Raising a lower bound a few operators at a time: 8 electrons in 6 orbitals of disulfane with its S1–S2 bond stretched to 2.95 Å

Disulfane (H₂S₂, SMILES SS, with its heavy atoms numbered from the left), with its S1–S2 bond stretched from 2.04 to 2.95 Å. Bond lengths in Å: S2–H4 1.34. We keep 8 electrons in 6 localized RHF/cc-pVDZ orbitals, and freeze the other 26. Filled in the mean field: 1 = σ(S2–H4), 2 = p(S1), 3 = p(S2), 4 = σ(S1–S2). Empty: 5 = σ*(S1–S2), 6 = σ*(S2–H4).

Let a_p and b_p remove an up and a down electron from orbital p, and E_pq = a_p†a_q + b_p†b_q. Then H = Σ h_pq E_pq + ½ Σ (pq|rs) (E_pq E_rs − δ_qr E_ps) is defined by these rounded integrals, with h_pq = h_qp and (pq|rs) = (qp|rs) = (rs|pq). Any others are set to zero. That can drop small repulsion integrals, apart from their mean field, which we add to h. With that and the rounding, this H is only a model of the active space. Energies are in millihartree.
h11 = −3023, h22 = −2120, h33 = −2570, h44 = −2519, h55 = −2386, h66 = −2221, h14 = −52, h15 = 41, h16 = −167, h23 = 1, h24 = −11, h26 = −7, h45 = 204, h46 = −28, h56 = 24
(11|11) = 637, (11|22) = 161, (11|33) = 401, (11|44) = 287, (11|55) = 290, (11|66) = 546, (22|22) = 471, (22|33) = 168, (22|44) = 303, (22|55) = 308, (22|66) = 160, (33|33) = 471, (33|44) = 303, (33|55) = 308, (33|66) = 381, (44|44) = 365, (44|55) = 348, (44|66) = 277, (55|55) = 354, (55|66) = 281, (66|66) = 527
(13|13) = 28, (14|14) = 13, (15|15) = 14, (16|16) = 130, (24|24) = 14, (25|25) = 14, (34|34) = 14, (35|35) = 14, (36|36) = 20, (45|45) = 129, (46|46) = 9, (56|56) = 12
(11|12) = −6, (11|14) = −2, (11|15) = −2, (11|16) = −41, (11|24) = 5, (11|26) = 6, (11|45) = −108, (11|46) = 13, (11|56) = −3, (22|14) = 6, (22|15) = −8, (22|16) = 9, (22|26) = −7, (22|45) = 115, (22|56) = −5, (33|14) = 3, (33|15) = −2, (33|16) = 69, (33|26) = 3, (33|45) = −115, (33|46) = 2, (33|56) = 3, (44|14) = 11, (44|15) = −11, (44|16) = 40, (44|46) = 4, (44|56) = −5, (55|14) = 6, (55|15) = −6, (55|16) = 45, (66|12) = −5, (66|14) = −3, (66|16) = −57, (66|24) = 3, (66|26) = 6, (66|45) = −101, (66|46) = 10
(12|16) = 2, (13|34) = 3, (13|35) = −2, (13|36) = 20, (14|15) = −13, (14|16) = 6, (14|24) = 2, (14|46) = 8, (14|56) = −10, (15|16) = −3, (15|46) = −9, (15|56) = 11, (16|24) = −2, (16|26) = −2, (16|45) = −29, (16|46) = −5, (16|56) = 2, (24|25) = 13, (24|46) = 2, (26|45) = −4, (34|35) = −13, (34|36) = 2, (45|46) = −3, (45|56) = −2, (46|56) = −10

E₀ is the lowest energy of this finite-basis H for 8 electrons with total spin 0. ⟨H⟩ is linear in the moments γ_pq = ⟨E_pq⟩ and Γ(pq|rs) = ⟨E_pq E_rs⟩ − δ_qr γ_ps, the spin-free one- and two-electron reduced density matrices (RDMs). As H is real, we can take the state to be real, with γ_pq = γ_qp and Γ(pq|rs) = Γ(rs|pq) = Γ(qp|sr). Minimizing ⟨H⟩ over all values of the moments that meet a chosen set of necessary conditions is a semidefinite program, and gives a lower bound (the variational 2-RDM method, or bootstrap).

Our operators are the excitations E_pq, the triplet excitations M_pq = √6 b_p†a_q, the singlet pairs S_pq = b_q a_p + b_p a_q, the triplet pairs T_pq = √6 a_q a_p, the hole pairs S† and T†, and c_p = √2 a_p and c†. The square roots only clear fractions. Averaging a state over all directions of its spin leaves γ and Γ unchanged, so we always do so, for trial states too. Then γ and Γ determine the averages of our operators' products. Normal ordering gives
⟨E_pq†E_rs⟩ = δ_pr γ_qs + Γ(qp|rs)
⟨M_pq†M_rs⟩ = 3δ_pr γ_qs − Γ(qp|rs) − 2Γ(qs|rp)
⟨S_pq†S_rs⟩ = Γ(pr|qs) + Γ(ps|qr)
⟨T_pq†T_rs⟩ = Γ(pr|qs) − Γ(ps|qr)
For holes, add 2δ_pq w_rs + 2δ_rs w_pq − δ_ps w_rq − δ_rq w_ps to each Γ(pq|rs), where w = δ − γ.

The N-representability conditions that we impose are:
- Sum rules, two for the number of electrons and one for the total spin: Σ γ_pp = 8, Σ_r Γ(pq|rr) = 7γ_pq and Σ_r Γ(pr|rq) = −2γ_pq.
- Box bounds: 0 ≤ γ_pp ≤ 2, 0 ≤ Γ(pp|qq) ≤ 4, and any other γ is within ±1 and Γ within ±2.
- ⟨A†A⟩ ≥ 0 for each single operator A above.
- The square O†O has ⟨O†O⟩ ≥ 0 for every real combination O of the operators in a chosen basis, so that their moment matrix ⟨A†B⟩ is positive semidefinite. It has a block for each type of operator, and the constant 1 counts as type E. Complete blocks give the P (S, T), Q (S†, T†) and G (E, M) conditions.

This H is small enough to diagonalize, so we do that first. To make a trial state, we take the main kets of the exact lowest state, and optimize and round their amplitudes. This trial state, which we don't normalize, gives an upper bound. In its kets, pq creates the singlet pair a_p†b_q† + a_q†b_p†, and pp creates a_p†b_p†.
ψ = 50|11 22 33 44⟩ − 18|11 22 33 55⟩ − 5|22 33 44 66⟩ + 2|22 33 55 66⟩ − |11 22 44 66⟩ − |14 22 33 55⟩ − |14 22 33 56⟩
Its energy is U ≈ −12226.940, and its correlation energy, counted from its first ket, is 61. The orbitals hold 1.98, 2.00, 2.00, 1.77, 0.23 and 0.02 electrons. By the gap we mean U minus the lower bound, and by a gain or loss a rise or fall of the lower bound. We also solve with complete blocks beforehand, and use that bound and E₀ to judge our progress and decide when to stop.

We start with the operators that come nearest to annihilating ψ, those whose ⟨A†A⟩ in ψ is under 0.5 times its average over all states with this number and spin:
Block E: all but the constant, E11, E22, E33, E44, E51, E52, E53, E54, E61, E62, E63 and E64
Block M: all but M42, M43, M45, M51, M52, M53, M54, M61, M62, M63 and M64
Block S: S15, S16, S25, S26, S35, S36, S45, S46, S55, S56, S66
Block S†: all but S44†, S46†, S55†, S56† and S66†
Block T: all but T12, T13, T14, T23, T24 and T34
Block T†: all but T46† and T56†
Block c: c5, c6
Block c†: all but c5† and c6†
The bound is then −13093.

At each step we look for single operators or small groups that would rule out the current minimizer, and shortlist them, mainly by cheap estimates that use ψ. We try each candidate by solving again, and keep the one that raises the bound most per operator. Those that we show or work through are picked afterwards: the winner, and a sample that favours large gains and violations. Choices are made before rounding, and ties or very near ties are broken arbitrarily. Gains, losses and computed bounds follow from the rounded gaps, so a very small gain or loss shows as zero. Moments, matrix entries, weights and other diagnostics are each rounded from unrounded values, so they can disagree in the last digits, or show as zero when small. Numbers are computed in floating point unless they are called proved. Proved bounds are rounded outwards, and the windows between them come from the printed numbers, as do percentages. By the minimizer we mean the optimal moments, taken near their analytic centre if they aren't unique.

The dual solution is a certificate: it writes ⟨H⟩ as the bound plus nonnegative terms, such as weighted squares. A term's slack is its value in ψ, so the slacks add up to the gap and show where the bound, or ψ, falls short. In a tight certificate, an operator's square can therefore have a large weight only if the operator nearly annihilates ψ. A certificate's split into squares isn't unique, so squares that we quote in different places can come from different splits. In tables, O combines the new operators, and perhaps some already in the basis, so that its square has a negative average at the minimizer.

Step 1. The gap is 866. We try 26 candidates, and show 10.
Terms with most slack, taking at most one from each block: 130(2 + Γ(16|16)) has 234; 129(2 + Γ(45|45)) has 176.
The off-diagonal moments that lower the minimizer's energy most, relative to ψ, are Γ(22|45) = −2 (0.00 in ψ; coefficient 230 in ⟨H⟩, counting every term with this moment), γ45 = −0.83 (0.00 in ψ; coefficient 408 in ⟨H⟩), Γ(16|16) = −2 (−0.20 in ψ; coefficient 130 in ⟨H⟩) and Γ(45|45) = −2 (−0.64 in ψ; coefficient 129 in ⟨H⟩).
add | O | ⟨O†O⟩ | in ψ | gain
E54 | E54 − 0.8 E16 − 0.8 E46 | −5.7 | 1.7 | 349
E61 | E15 + E46 − E61 | −6.0 | 2.0 | 346
E63 | E36 + 0.7 E63 | −2.0 | 0.92 | 39
M51 | M51 − 0.8 M15 + 0.8 M46 | −17 | 5.1 | 153
S11 | S11 − S56 + S66 | −12 | 3.2 | 226
S11, S33, S44 | S66 + 0.5 S33 + 0.5 S44 + 0.4 S11 | −9.4 | 2.2 | 387
S44 | S44 − 0.9 S56 + 0.9 S66 | −11 | 3.6 | 71
S55† | S33† + S55† | −8.0 | 3.5 | 87
S56† | S11† − 0.9 S56† | −6.6 | 1.5 | 87
S66† | S11† + S33† + S66† | −12 | 3.1 | 302
We keep E54, which moves an electron from σ(S1–S2) to σ*(S1–S2). To see why E45 and E54 go together, note that E45|11 22 33 55⟩ = E54|11 22 33 44⟩. These kets have amplitudes −18 and 50 in ψ, so they cancel in E45 + 0.36 E54. Its square averages to 0.0016 in ψ, against 0.23 for E45 alone. The new certificate has E54 in the square of E45 + 0.77 E54 − 0.45 E16 − 0.06 E26 + …, with weight 84, and its cross terms with E54 supply all of the coefficient 129 of Γ(45|45) in ⟨H⟩.

Step 2. The gap is 517. We try 26 candidates, and show 12.
Terms with most slack: 130(2 + Γ(16|16)) has 234.
(a) The minimizer has Γ(36|36) = −2 (−0.03 in ψ; coefficient 20 in ⟨H⟩) and Γ(16|16) = −2 (−0.20 in ψ; coefficient 130 in ⟨H⟩). For A = S11†, B = S33† and C = S66†,
⟨A†A⟩ = 4 − 4γ11 + 2Γ(11|11) = 0
⟨A†B⟩ = 2Γ(13|13) = 0, ⟨B†B⟩ = 4 − 4γ33 + 2Γ(33|33) = 0.00
⟨A†C⟩ = 2Γ(16|16) = −4, ⟨B†C⟩ = 2Γ(36|36) = −4, ⟨C†C⟩ = 4 − 4γ66 + 2Γ(66|66) = 3.78
So O = A + B + C has ⟨O†O⟩ = −12, against 3.1 in ψ.
Adding S66† would constrain Γ(16|16), Γ(36|36), Γ(16|46) and Γ(16|26), whose box-bound terms have slack 234 + 39 + 20 + 8 = 301. It gains 300.
(b) The minimizer has Γ(15|15) = −2 (0.00 in ψ; coefficient 14 in ⟨H⟩), Γ(11|55) = 2.50 (0.46 in ψ), γ11 = 1.97, γ55 = 1.28 and Γ(15|51) = −1.23. For O = M15 − 0.8 M51,
⟨O†O⟩ = [3γ55 − 2Γ(11|55) − Γ(15|51)] + 0.64[3γ11 − 2Γ(11|55) − Γ(15|51)] + 4.8Γ(15|15) = 0.07 + 1.37 − 9.60 = −8.16, against 3.4 in ψ.
Adding M51 would constrain Γ(15|46), Γ(15|15) and Γ(15|16), whose box-bound terms have slack 35 + 28 + 12 = 75. It gains 72.
(c) The minimizer has Γ(16|46) = 2 (0.00 in ψ; coefficient −10 in ⟨H⟩), Γ(15|16) = 2 (0.00 in ψ; coefficient −6 in ⟨H⟩), γ66 = 0.08, Γ(15|64) = 0.00, Γ(16|61) = −0.04 and Γ(46|64) = −0.06. For O = E15 + E46 − E61,
⟨O†O⟩ = [γ55 + Γ(15|51)] + [γ66 + Γ(46|64)] + [γ11 + Γ(16|61)] + 2Γ(15|64) − 2Γ(15|16) − 2Γ(16|46) = 0.05 + 0.02 + 1.93 + 0.00 − 4.00 − 4.00 = −6.00, against 2.0 in ψ.
Adding E61 would constrain Γ(16|16), Γ(16|46), Γ(15|16) and Γ(16|26), whose box-bound terms have slack 234 + 20 + 12 + 8 = 274. It gains 249.
Gains from other candidates: E22 → 2; E51 → 74; E52 → 13; M52 → 26; M61 → 250; S11 → 234; S55† → 85; S56† → 47; T46† and T56† → 33.
We keep S66†, which puts a singlet pair into σ*(S2–H4). Note that S11†|22 33 44 66⟩ = S66†|11 22 33 44⟩. These kets have amplitudes −5 and 50 in ψ, so they cancel in S11† + 0.1 S66†. Its square averages to 0.00008 in ψ, against 0.041 for S11† alone. The new certificate has S66† in the square of S11† + 0.2 S66† + 0.15 S33† + 0.1 S15† + …, with weight 161, and its cross terms with S66† supply all of the coefficient 130 of Γ(16|16) in ⟨H⟩.

Step 3. The gap is 217.4. We try 27 candidates, and show 7.
Terms with most slack: 18(2 − Γ(15|46)) has 35; 14(2 + Γ(15|15)) has 28.
The minimizer has Γ(15|16) = 2 (0.00 in ψ; coefficient −6 in ⟨H⟩), Γ(15|46) = 2 (0.04 in ψ; coefficient −18 in ⟨H⟩), γ11 = 1.92, γ66 = 0.13, Γ(15|51) = −1.18, Γ(16|61) = −0.05, Γ(16|64) = −0.01 and Γ(46|64) = −0.11. For O = E51 − 0.8 E16 − 0.8 E46,
⟨O†O⟩ = [γ11 + Γ(15|51)] + 0.64[γ66 + Γ(16|61)] + 0.64[γ66 + Γ(46|64)] − 1.6Γ(15|16) − 1.6Γ(15|46) + 1.28Γ(16|64) = 0.74 + 0.05 + 0.01 − 3.20 − 3.20 − 0.01 = −5.61, against 1.7 in ψ.
Adding E51 would constrain Γ(15|46), Γ(15|15) and Γ(15|16), whose box-bound terms have slack 35 + 28 + 12 = 75. It gains 73.8.
Other candidates:
add | O | ⟨O†O⟩ | in ψ | gain
E61 | E15 − 0.6 E61 | −1.7 | 0.72 | 18.2
E64 | E46 + 0.7 E64 | −2.0 | 0.86 | 48.9
M51 | M15 − 0.8 M51 | −8.1 | 3.4 | 74.5
S11 | S56 − 0.6 S11 | −3.3 | 1.4 | 35.4
S14 | S56 − 0.7 S14 | −2.1 | 0.76 | 30.1
S55† | S55† + 0.7 S22† + 0.7 S33† | −11 | 3.5 | 86.0
We keep S55†, which puts a singlet pair into σ*(S1–S2).

Step 4. The gap is 131.4. We try 24 candidates, and show 6.
Slack in each block or other part of the certificate, leaving out any that rounds to zero: box bounds 65, single operators 20, E 30, M 4, S 1, S† 11.
Off the diagonal, the energy is lowered most by Γ(45|54) = −0.89 (0.00 in ψ; coefficient 129 in ⟨H⟩), Γ(22|45) = −0.38 (0.00 in ψ; coefficient 230 in ⟨H⟩), Γ(15|46) = 2 (0.04 in ψ; coefficient −18 in ⟨H⟩) and γ16 = 0.10 (0.00 in ψ; coefficient −334 in ⟨H⟩).
The minimizer has Γ(15|16) = 2 (0.00 in ψ; coefficient −6 in ⟨H⟩), Γ(11|11) = 1.91, Γ(55|66) = 0.19 and Γ(56|65) = −0.03. For O = S56 − 0.6 S11,
⟨O†O⟩ = [Γ(55|66) + Γ(56|65)] + 0.72Γ(11|11) − 2.4Γ(15|16) = 0.16 + 1.38 − 4.80 = −3.26, against 1.4 in ψ.
Adding S11 would constrain Γ(15|16), whose box-bound term has slack 12. It gains 16.6.
Other candidates:
add | O | ⟨O†O⟩ | in ψ | gain
E51 | E46 − 0.8 E51 | −2.7 | 1.1 | 46.5
E64 | E46 + 0.7 E64 | −2.0 | 0.86 | 48.9
M51 | M16 + 0.8 M51 | −8.0 | 3.4 | 45.5
M64 | M46 − 0.7 M64 | −6.1 | 2.6 | 43.5
S44† | S44† + 0.6 S66† | −3.5 | 1.9 | 62.5
We keep S44†, which puts a singlet pair into σ(S1–S2). Note that S44†|11 22 33 55⟩ = S55†|11 22 33 44⟩. These kets have amplitudes −18 and 50 in ψ, so they cancel in S44† + 0.36 S55†. Its square averages to 0.0002 in ψ, against 0.46 for S44† alone. The new certificate has S44† in the square of S44† + 0.35 S55† + 0.08 S15† − 0.07 S16† + …, with weight 72, and its cross terms with S44† supply 99 of the coefficient 129 of Γ(45|45) in ⟨H⟩.

Step 5. The gap is 68.9. We try 24 candidates, and show 10.
Slack by part: box bounds 47, E 9, M 4, S 1, S† 8.
(a) The minimizer has Γ(15|46) = 2 (0.04 in ψ; coefficient −18 in ⟨H⟩), Γ(11|44) = 3.46, Γ(14|41) = −1.72, Γ(16|45) = 0.29, Γ(55|66) = 0.14 and Γ(56|65) = −0.02. For O = T56 − 0.3 T14,
⟨O†O⟩ = [Γ(55|66) − Γ(56|65)] + 0.09[Γ(11|44) − Γ(14|41)] − 0.6[Γ(15|46) − Γ(16|45)] = 0.16 + 0.47 − 1.03 = −0.40, against 0.48 in ψ.
Adding T14 would constrain Γ(15|46), whose box-bound term has slack 35. It gains 8.1.
(b) The minimizer has Γ(15|16) = 2 (0.00 in ψ; coefficient −6 in ⟨H⟩), γ11 = 1.93, γ55 = 0.34, γ66 = 0.10 and Γ(11|11) = 1.92. For O = S11† − 0.8 S56†,
⟨O†O⟩ = [4 − 4γ11 + 2Γ(11|11)] + 0.64[2 − γ55 − γ66 + Γ(55|66) + Γ(56|65)] − 3.2Γ(15|16) = 0.12 + 1.08 − 6.40 = −5.20, against 1.2 in ψ.
Adding S56† would constrain Γ(15|46) and Γ(15|16), whose box-bound terms have slack 35 + 12 = 47. It gains 54.1.
(c) The minimizer has Γ(11|55) = 0.62, Γ(11|66) = 0.07, Γ(15|51) = −0.30 and Γ(16|61) = −0.03. For O = M16 + 0.7 M51,
⟨O†O⟩ = [3γ66 − 2Γ(11|66) − Γ(16|61)] + 0.49[3γ11 − 2Γ(11|55) − Γ(15|51)] − 4.2Γ(15|16) = 0.19 + 2.38 − 8.40 = −5.83, against 2.6 in ψ.
Adding M51 would constrain Γ(15|46) and Γ(15|16), whose box-bound terms have slack 35 + 12 = 47. It gains 40.7.
Gains from other candidates: E51 → 45.2; E61 → 21.0; M61 → 14.9; M64 → 29.2; S11 → 15.9; S14 → 34.3; T56† → 17.8.
We keep S56†, which puts a singlet pair into σ*(S1–S2) and σ*(S2–H4). Note that S14†|14 22 33 56⟩ = −2 S56†|11 22 33 44⟩. These kets have amplitudes −1 and 50 in ψ, so they cancel in S14† − 0.04 S56†. Its square averages to 0.0040 in ψ, against 0.0070 for S14† alone. The new certificate has S56† in the square of S14† − 0.58 S15† + 0.3 S16† − 0.1 S56† + …, with weight 88, and its cross terms with S56† supply all of the coefficient −18 of Γ(15|46) in ⟨H⟩.

If a square averages to −v at the minimizer, forcing it up to zero should raise the bound by about kv²/2, where k is its stiffness. A new operator often gains more than that, since it allows other squares too. One extra solve gives the stiffness of every square: 1/k = gᵀ(∇²Φ)⁻¹g, where g is the gradient of that average with respect to the independent moments, and Φ = −μ Σ log det is the interior-point solver's barrier, summed over the blocks and scalar inequalities, at the central path's point with μ = gap/200. These estimates can be a poor guide, so we leave them out at steps where box bounds account for much of the gap, and out of a step's table, or its set of worked examples, if that has an estimate far above the gap.

Step 6. The gap is 14.83. We try 27 candidates, and show 8.
Terms with most slack: the square of S11† + 0.27 S33† − 0.21 S14† + 0.18 S66† + … with weight 154 has 3.9; the square of E16 − 0.53 E45 − 0.33 E54 + 0.23 E26 + … with weight 60 has 3.2; the square of M56 + 0.65 M46 − 0.09 M66 − 0.08 M11 + … with weight 40 has 2.5.
(a) The minimizer has Γ(16|16) = −0.304 (−0.20 in ψ; coefficient 130 in ⟨H⟩), Γ(11|66) = 0.059 (0.00 in ψ), Γ(16|66) = 0.028 (0.000 in ψ; coefficient −114 in ⟨H⟩), γ11 = 1.95, γ16 = 0.050, γ66 = 0.081, Γ(16|61) = −0.029 and Γ(66|66) = 0.053. For O = M16 + 0.7 M66 − 0.2 M61,
⟨O†O⟩ = [3γ66 − 2Γ(11|66) − Γ(16|61)] + 0.49[3γ66 − 3Γ(66|66)] + 0.04[3γ11 − 2Γ(11|66) − Γ(16|61)] − 4.2Γ(16|66) + 1.2Γ(16|16) − 0.28[3γ16 − 3Γ(16|66)] = 0.154 + 0.041 + 0.230 − 0.118 − 0.365 − 0.018 = −0.076, against 0.062 in ψ.
Adding M61 would give the enlarged matrix the lowest eigenvalue −0.090, whose eigenvector's square has stiffness 120, which suggests a gain of 0.49. It gains 1.41.
(b) The minimizer has Γ(16|45) = 0.23 (0.04 in ψ; coefficient −58 in ⟨H⟩) and Γ(45|54) = −0.11 (0.00 in ψ; coefficient 129 in ⟨H⟩). For A = E16, B = E45, C = E54 and D = E61,
⟨A†A⟩ = γ66 + Γ(16|61) = 0.052
⟨A†B⟩ = Γ(16|54) = −0.058, ⟨B†B⟩ = γ55 + Γ(45|54) = 0.21
⟨A†C⟩ = Γ(16|45) = 0.234, ⟨B†C⟩ = Γ(45|45) = −0.56, ⟨C†C⟩ = γ44 + Γ(45|54) = 1.68
⟨A†D⟩ = Γ(16|16) = −0.30, ⟨B†D⟩ = Γ(16|45) = 0.23, ⟨C†D⟩ = Γ(16|54) = −0.06, ⟨D†D⟩ = γ11 + Γ(16|61) = 1.92
So O = A − 0.7B − 0.4C + 0.2D has ⟨O†O⟩ = −0.094, against 0.045 in ψ.
Adding E61 would give eigenvalue −0.066 and stiffness 2600, so we expect 5.7. It gains 4.63.
Gains from other candidates: E22 → 0.52; M45 and M54 → 1.21; M45, M54 and M61 → 2.32; S11 → 2.57; S46† → 0.89; T46† → 0.42.
We keep E61, which moves an electron from σ(S2–H4) to σ*(S2–H4). Note that E16|22 33 44 66⟩ = E61|11 22 33 44⟩. These kets have amplitudes −5 and 50 in ψ, so they cancel in E16 + 0.1 E61. Its square averages to 0.00074 in ψ, against 0.021 for E16 alone. The new certificate has E61 in the square of E16 − 0.19 E66 − 0.19 E45 + 0.14 E61 + …, with weight 145, and its cross terms with E61 supply 41 of the coefficient 130 of Γ(16|16) in ⟨H⟩.

Step 7. The gap is 10.20. We try 30 candidates, and show 7.
Slack by part: E 2.3, M 2.6, S 1.1, S† 3.8, T† 0.4.
Terms with most slack: the square of M56 + 0.68 M46 + 0.09 M44 − 0.07 M15 + … with weight 40 has 2.4; the square of S11† − 0.63 S14† + 0.54 S33† + 0.36 S15† + … with weight 68 has 2.1; the square of E16 − 0.33 E46 + 0.25 E56 − 0.21 E45 + … with weight 89 has 1.0.
add | lowest eigenvector of the enlarged matrix | eigenvalue −v | eigenvector's square in ψ | k | kv²/2 | gain
E11, E22 | 0.6 E45 + 0.4 E22 − 0.4 E11 − 0.4 E66 + … | −0.024 | 0.010 | 900 | 0.26 | 0.79
E11, E44 | 0.5 E66 − 0.4 E16 + 0.4 E11 − 0.4 E44 + … | −0.040 | 0.0038 | 590 | 0.47 | 1.97
M45, M61 | 0.8 M16 − 0.4 M26 + 0.3 M66 − 0.2 M56 + … | −0.041 | 0.023 | 270 | 0.23 | 0.76
M64 | 0.6 M46 − 0.5 M44 + 0.5 M56 − 0.03 M64 + … | −0.0042 | 0.024 | 510 | <0.01 | 0.08
S11 | 0.8 S66 − 0.5 S16 + 0.1 S11 − 0.07 S45 + … | −0.040 | 0.0067 | 1400 | 1.1 | 1.44
S46† | 0.4 S16† + 0.4 S25† − 0.4 S15† + 0.3 S46† + … | −0.027 | 0.030 | 470 | 0.17 | 0.90
T46† | 0.7 T16† − 0.5 T45† − 0.3 T25† + 0.2 T46† + … | −0.029 | 0.025 | 440 | 0.19 | 0.74
We keep S11, which takes a singlet pair from σ(S2–H4).

Step 8. The gap is 8.76. We try 29 candidates, and show 10.
add | eigenvector | −v | in ψ | k | kv²/2 | gain
E11, E22, E33, E44 | 0.5 E45 − 0.4 E66 − 0.3 E33 + 0.3 E44 + … | −0.040 | 0.0029 | 440 | 0.35 | 3.44
E11, E44 | 0.5 E45 − 0.4 E66 + 0.4 E44 − 0.4 E11 + … | −0.030 | 0.0030 | 570 | 0.26 | 1.16
E11, E44, E62 | 0.6 E45 − 0.4 E66 + 0.3 E44 − 0.3 E11 + … | −0.034 | 0.0063 | 530 | 0.31 | 1.33
E33 | 0.6 E16 + 0.5 E26 + 0.4 E15 + 0.03 E33 + … | −0.0027 | 0.014 | 2000 | 0.01 | 0.11
M52 | 0.8 M56 + 0.6 M46 + 0.2 M11 + 0.03 M52 + … | −0.0030 | 0.041 | 1200 | 0.01 | 0.03
M61 | 0.8 M16 + 0.4 M44 − 0.3 M55 − 0.1 M61 + … | −0.033 | 0.0070 | 270 | 0.15 | 0.28
S33 | 0.8 S66 − 0.6 S16 − 0.1 S46 + 0.04 S33 + … | −0.0058 | 0.0047 | 4600 | 0.08 | 0.26
S44 | 0.6 S45 + 0.6 S55 + 0.4 S66 + 0.2 S44 + … | −0.037 | 0.0038 | 53 | 0.04 | 0.12
S46† | 0.6 S25† − 0.4 S45† + 0.3 S46† + 0.3 S16† + … | −0.024 | 0.026 | 170 | 0.05 | 0.49
T46† | 0.5 T45† − 0.5 T16† − 0.5 T24† − 0.2 T46† + … | −0.023 | 0.021 | 350 | 0.09 | 0.46
We keep E11, E22, E33 and E44.

Step 9. The gap is 5.32. We try 29 candidates, and show 9.
Slack by part: E 1.8, M 0.8, S 0.1, S† 2.5, T† 0.1.
Terms with most slack: the square of S33† + 0.52 S11† + 0.48 S44† + 0.31 S22† + … with weight 47 has 1.2; the square of E56 + 0.34 E16 − 0.34 E14 − 0.26 E45 + … with weight 39 has 0.8; the square of M11 + 0.63 M66 − 0.24 M14 + 0.21 M55 + … with weight 68 has 0.6.
(a) The minimizer has Γ(36|36) = −0.132 (−0.03 in ψ; coefficient 20 in ⟨H⟩), Γ(11|11) = 1.98, Γ(13|13) = 0.01, Γ(16|16) = −0.203, Γ(33|33) = 1.99 and Γ(66|66) = 0.0222. For O = S66 + 0.1 S11 + 0.07 S33,
⟨O†O⟩ = 2Γ(66|66) + 0.02Γ(11|11) + 0.0098Γ(33|33) + 0.4Γ(16|16) + 0.28Γ(36|36) + 0.028Γ(13|13) = 0.0444 + 0.0396 + 0.0195 − 0.0812 − 0.0370 + 0.0003 = −0.0144, against 0.011 in ψ.
Adding S33 would give eigenvalue −0.016 and stiffness 2100, so we expect 0.27. It gains 0.59.
(b) The minimizer has Γ(15|46) = 0.13 (0.04 in ψ; coefficient −18 in ⟨H⟩) and Γ(11|66) = 0.007 (0.003 in ψ). For A = M16, B = M61 and C = M54,
⟨A†A⟩ = 3γ66 − 2Γ(11|66) − Γ(16|61) = 0.063
⟨A†B⟩ = −3Γ(16|16) = 0.61, ⟨B†B⟩ = 3γ11 − 2Γ(11|66) − Γ(16|61) = 5.92
⟨A†C⟩ = −2Γ(15|46) − Γ(16|45) = −0.31, ⟨B†C⟩ = −2Γ(14|56) − Γ(16|54) = −0.04, ⟨C†C⟩ = 3γ44 − 2Γ(44|55) − Γ(45|54) = 5.25
So O = A − 0.1B + 0.06C has ⟨O†O⟩ = −0.018, against 0.0088 in ψ.
Adding M54 and M61 would give eigenvalue −0.025 and stiffness 460, so we expect 0.14. They gain 1.04, and separately they gain 0.00 and 0.15.
(c) The minimizer has γ33 = 1.99, γ66 = 0.0252 and Γ(36|63) = −0.0230. For O = E36 + 0.07 E63,
⟨O†O⟩ = [γ66 + Γ(36|63)] + 0.0049[γ33 + Γ(36|63)] + 0.14Γ(36|36) = 0.0022 + 0.0096 − 0.0185 = −0.0067, against 0.0055 in ψ.
Adding E63 would give eigenvalue −0.0082 and stiffness 5700, so we expect 0.19. It gains 0.31.
Gains from other candidates: E64 → 0.06; M42 → 0.02; M45 and M54 → 0.19; M45, M54 and M61 → 1.06; S44 → 0.19; T56† → 0.16.
We keep S33, which takes a singlet pair from p(S2). The new certificate has S33 in the square of S66 − 0.59 S16 + 0.1 S11 + 0.03 S33 + …, with weight 75, and its cross terms with S33 supply 10 of the coefficient 20 of Γ(36|36) in ⟨H⟩.

Step 10. The gap is 4.73. We try 29 candidates, and show 9.
(a) The minimizer has Γ(34|36) = −0.016 (0.000 in ψ; coefficient 4 in ⟨H⟩) and Γ(35|35) = −0.07 (0.00 in ψ; coefficient 14 in ⟨H⟩). For A = S33†, B = S46†, C = S55† and D = S66†,
⟨A†A⟩ = 4 − 4γ33 + 2Γ(33|33) = 0.0096
⟨A†B⟩ = 2Γ(34|36) = −0.0328, ⟨B†B⟩ = 2 − γ44 − γ66 + Γ(44|66) + Γ(46|64) = 0.215
⟨A†C⟩ = 2Γ(35|35) = −0.132, ⟨B†C⟩ = 2Γ(45|65) = 0.00, ⟨C†C⟩ = 4 − 4γ55 + 2Γ(55|55) = 3.51
⟨A†D⟩ = 2Γ(36|36) = −0.133, ⟨B†D⟩ = −2γ46 + 2Γ(46|66) = 0.00, ⟨C†D⟩ = 2Γ(56|56) = −0.01, ⟨D†D⟩ = 4 − 4γ66 + 2Γ(66|66) = 3.95
So O = A + 0.2B + 0.04C + 0.03D has ⟨O†O⟩ = −0.0043, against 0.016 in ψ.
Adding S46† would give eigenvalue −0.0084 and stiffness 660, so we expect 0.02. It gains 0.15.
(b) The minimizer has Γ(15|46) = 0.14 (0.04 in ψ; coefficient −18 in ⟨H⟩). For A = M16, B = M61 and C = M54,
⟨A†A⟩ = 3γ66 − 2Γ(11|66) − Γ(16|61) = 0.066
⟨A†B⟩ = −3Γ(16|16) = 0.612, ⟨B†B⟩ = 3γ11 − 2Γ(11|66) − Γ(16|61) = 5.92
⟨A†C⟩ = −2Γ(15|46) − Γ(16|45) = −0.32, ⟨B†C⟩ = −2Γ(14|56) − Γ(16|54) = −0.03, ⟨C†C⟩ = 3γ44 − 2Γ(44|55) − Γ(45|54) = 5.27
So O = A − 0.1B + 0.06C has ⟨O†O⟩ = −0.016, against 0.0088 in ψ.
Adding M54 and M61 would give eigenvalue −0.023 and stiffness 360, so we expect 0.10. They gain 0.84, and separately they gain 0.00 and 0.05.
Gains from other candidates: E51, E52 and E64 → 0.21; E64 → 0.08; M45 and M54 → 0.21; M45, M54 and M61 → 0.88; S14 → 0.07; S44 → 0.25; T46† → 0.12.
We keep M54 and M61.

Step 11. The gap is 3.89. We try 25 candidates, and show 10.
Terms with most slack: the square of S33† + 0.8 S22† + 0.64 S44† + 0.52 S11† + … with weight 27 has 0.7; the square of E11 + 0.92 E66 − 0.65 E22 − 0.54 E45 + … with weight 72 has 0.7.
(a) The minimizer has Γ(46|46) = −0.051 (0.00 in ψ; coefficient 9 in ⟨H⟩), Γ(56|56) = −0.007 (0.000 in ψ; coefficient 12 in ⟨H⟩), Γ(11|11) = 1.98, Γ(14|14) = 0.02, Γ(15|15) = −0.04, Γ(16|16) = −0.19, Γ(44|44) = 1.76, Γ(45|45) = −0.636, Γ(55|55) = 0.241 and Γ(66|66) = 0.022. For O = S66 + 0.8 S55 + 0.3 S44 + 0.1 S11,
⟨O†O⟩ = 2Γ(66|66) + 1.28Γ(55|55) + 0.18Γ(44|44) + 0.02Γ(11|11) + 3.2Γ(56|56) + 1.2Γ(46|46) + 0.4Γ(16|16) + 0.96Γ(45|45) + 0.32Γ(15|15) + 0.12Γ(14|14) = 0.709 (diagonal) − 0.781 (cross terms) = −0.072, against 0.0039 in ψ.
Adding S44 would give eigenvalue −0.050 and stiffness 140, so we expect 0.18. It gains 0.29.
(b) The minimizer has γ55 = 0.244 (0.232 in ψ). For A = T16†, B = T25† and C = T46†,
⟨A†A⟩ = 6 − 3γ11 − 3γ66 + Γ(11|66) − Γ(16|61) = 0.0006
⟨A†B⟩ = Γ(12|65) − Γ(15|62) = 0.0003, ⟨B†B⟩ = 6 − 3γ22 − 3γ55 + Γ(22|55) − Γ(25|52) = 0.001
⟨A†C⟩ = −3γ14 + Γ(14|66) − Γ(16|64) = −0.038, ⟨B†C⟩ = Γ(24|56) − Γ(26|54) = 0.024, ⟨C†C⟩ = 6 − 3γ44 − 3γ66 + Γ(44|66) − Γ(46|64) = 0.67
So O = A − 0.7B + 0.1C has ⟨O†O⟩ = −0.0036, against 0.0035 in ψ.
Adding T46† would give eigenvalue −0.0057 and stiffness 3200, so we expect 0.05. It gains 0.14.
Gains from other candidates: E62 → 0.07; E63 → 0.07; E64 → 0.10; M45 → 0.04; M51 → 0.01; S12 → 0.04; S14 → 0.09; T56† → 0.03.
We keep S44, which takes a singlet pair from σ(S1–S2). The new certificate has S44 in the square of S66 + 0.44 S16 + 0.22 S55 + 0.08 S44 + …, with weight 19, and its cross terms with S44 supply 6.2 of the coefficient 9 of Γ(46|46) in ⟨H⟩.

With 15 operators added, the bound is −12230.54 and the gap is 3.60. We stop here, because little is left to gain in this way.

To judge what completing one block would gain, we can add up kv²/2 over the negative eigenvectors that it would have at the last minimizer:
block | lowest eigenvalue | Σ kv²/2 | gain
E | −0.0037 | 0.01 | 0.36
M | −0.022 | 0.07 | 0.23
S | −0.0069 | 0.05 | 0.17
S† | −0.010 | 0.03 | 0.15
T | 0.0048 | 0 | 0.00
T† | −0.0070 | 0.07 | 0.22
Completing every block, which gives all of P, Q and G, would leave a gap of 2.884. Adding the T1 and T2 conditions as well, ⟨O†O + OO†⟩ ≥ 0 for every cubic O, would leave 1.076.

The sum-of-squares certificate for the conditions that we chose, rounded to rational numbers and verified in exact arithmetic, proves E₀ ≥ −12230.54. These are some of its main squares:
weight | operator | slack
203 | E16 + 0.19 E26 − 0.14 E22 − 0.13 E45 + … | 0.28
100 | E11 + 0.94 E66 − 0.63 E22 − 0.55 E45 + … | 0.54
99 | M16 + 0.48 M66 + 0.19 M11 + 0.11 M21 + … | 0.28
60 | E45 + 0.37 E54 − 0.29 E33 + 0.29 E22 + … | 0.13
46 | S66 + 0.1 S11 − 0.09 S45 + 0.09 S55 + … | 0.17
38 | S44† + 0.36 S55† + 0.18 S11† − 0.13 S15† + … | 0.09
Since E16 takes an electron from the nearly empty σ*(S2–H4), it nearly annihilates ψ, and its square averages to only 0.021 there.

With the trial state, we have proved −12230.54 ≤ E₀ ≤ −12226.93, a window of 3.61, or 5.9% of ψ's correlation energy. Our earlier diagonalization gave E₀ ≈ −12228.01, so the lower bound is off by 2.53 and the upper by 1.08.